The one-dimensional soft-Coulomb model of [H–He–H]⁺

Three electrons on a continuous line repel by w(r) = 1/√(r² + 1), in atomic units. Fixed nuclei of charges 1, 2 and 1 at x = −2.75, 1.25 and 2.75 attract each with v(x) = −1/√((x + 2.75)² + 1) − 2/√((x − 1.25)² + 1) − 1/√((x − 2.75)² + 1). E is the lowest doublet, and E′ the lowest quartet. Nuclear repulsion is not included.

Bounds, including those on v and orbital energies, are rounded outwards (lower ones down, upper ones up). Gaps come from the printed numbers.

Cutting the line at ±12 with Neumann conditions can only lower E, and v ≥ −0.361 outside. With one, two or three electrons out there, their repulsion dropped and the rest bounded as below, the energy is at least −3.975 − 0.361 = −4.336, −2.349 − 2 × 0.361 = −3.071 or −3 × 0.361 = −1.083. So a lower bound for |x| < 12 holds on the whole line, up to −4.336.

At the nuclei, v(−2.75) = −1 − 2/√17 − 1/√31.25 = −1.664, v(1.25) = −1/√17 − 2 − 1/√3.25 = −2.797 and v(2.75) = −1/√31.25 − 2/√3.25 − 1 = −2.288. Inside the cuts, orbitals 1 to 5 have energies of at least −2.349, −1.655, −1.372, −1.057, −0.777. Dropping w gives E ≥ −2 × 2.349 − 1.655 = −6.353.

A preliminary trial state gives E ≤ −4.85. Bazley's inequality w ≥ P[P(w + c)⁻¹P]⁻¹P − c holds for any projection P and shift c > 0. If P keeps the orbital products with energy under the cutoff −4.85 + 3c, all others stay at or above −4.85, and a finite matrix gives the bound. Projected singly, the pairs in the orbitals (1,1,2), even or odd under exchange, would trade means for harmonic means:
pair | number | ⟨w⟩ | 1/⟨1/(w + 0.02)⟩ − 0.02
(1,1) even | 1 | 0.753 | 0.688
(1,2) odd | 1.5 | 0.570 − 0.098 ≈ 0.472 | 0.417
(1,2) even | 0.5 | 0.570 + 0.098 ≈ 0.668 | 0.566
First order is about −6.353 + 0.753 + 1.5 × 0.472 + 0.5 × 0.668 ≈ −4.558. The cutoff −4.79 keeps 15 doublets and gives −4.890. The best trial state's main configurations in the first eight orbitals have these uncertified weights.
orbitals | energy | in that matrix's lowest state | in the best trial state
(1,1,3) | −2 × 2.349 − 1.372 = −6.070 | 0.5929 | 0.5666
(1,1,2) | −2 × 2.349 − 1.655 = −6.353 | 0.2909 | 0.2992
(1,1,4) | −2 × 2.349 − 1.057 = −5.755 | 0.0879 | 0.0902
(1,2,3) | −2.349 − 1.655 − 1.372 = −5.376 | 0.0184 | 0.0206
(1,3,4) | −2.349 − 1.372 − 1.057 = −4.778 | left out | 0.0052
(1,1,5) | −2 × 2.349 − 0.777 = −5.475 | 0.0052 | 0.0047
(2,2,3) | −2 × 1.655 − 1.372 = −4.682 | left out | 0.0046
all others | – | 0.0047 | 0.0089

Rayleigh–Ritz with walls at ±12 gives upper bounds, and gaps are relative to w's effect, 1.50.
c | cutoff | Neumann states | lower | upper | gap | time
0.02 | −4.79 | 15 | −4.890 | −4.837 | 3.5% | 60 ms
0.2 | −4.25 | 38 | −4.865 | −4.851 | 0.93% | 60 ms
0.5 | −3.35 | 115 | −4.8585 | −4.8544 | 0.27% | 80 ms
1 | −1.85 | 483 | −4.85634 | −4.85534 | 0.067% | 0.23 s
1.5 | −0.35 | 1212 | −4.85586 | −4.85553 | 0.022% | 0.90 s
So −4.85586 ≤ E ≤ −4.85553. Removing electrons in turn (the least spin is lowest, by Lieb–Mattis) leaves [H–He–H]²⁺ in [−3.97486, −3.97485], costing 0.88067 to 0.88101, then [H–He–H]³⁺ in [−2.34881, −2.34880], costing 1.62604 to 1.62606.

The same method encloses the other state.
state | bound without w (inside the cuts) | main orbitals and weight | lower | upper | minus E
lowest quartet | −5.376 | (1,2,3), 87% | −4.36154 | −4.36142 | [0.49399, 0.49444]

Moving the three nuclei gives:
spacings | nuclear repulsion | that plus E | E′ − E
3, 0.5 | 2w(0.5) + 2w(3) + w(3.5) = 2.6960 | [−2.7315, −2.7299] | [0.75778, 0.75982]
3.5, 1 | 2w(1) + 2w(3.5) + w(4.5) = 2.1806 | [−2.9691, −2.9677] | [0.63088, 0.63264]
4, 1.5 | 2w(1.5) + 2w(4) + w(5.5) = 1.773357 | [−3.08251, −3.08217] | [0.49399, 0.49444]
4.5, 2 | 2w(2) + 2w(4.5) + w(6.5) = 1.4803 | [−3.10123, −3.10045] | [0.37098, 0.37235]
5.5, 3 | 2w(3) + 2w(5.5) + w(8.5) = 1.1071 | [−3.0424, −3.0409] | [0.20818, 0.20994]
So along this path the total has a local minimum between (4, 1.5) and (5.5, 3).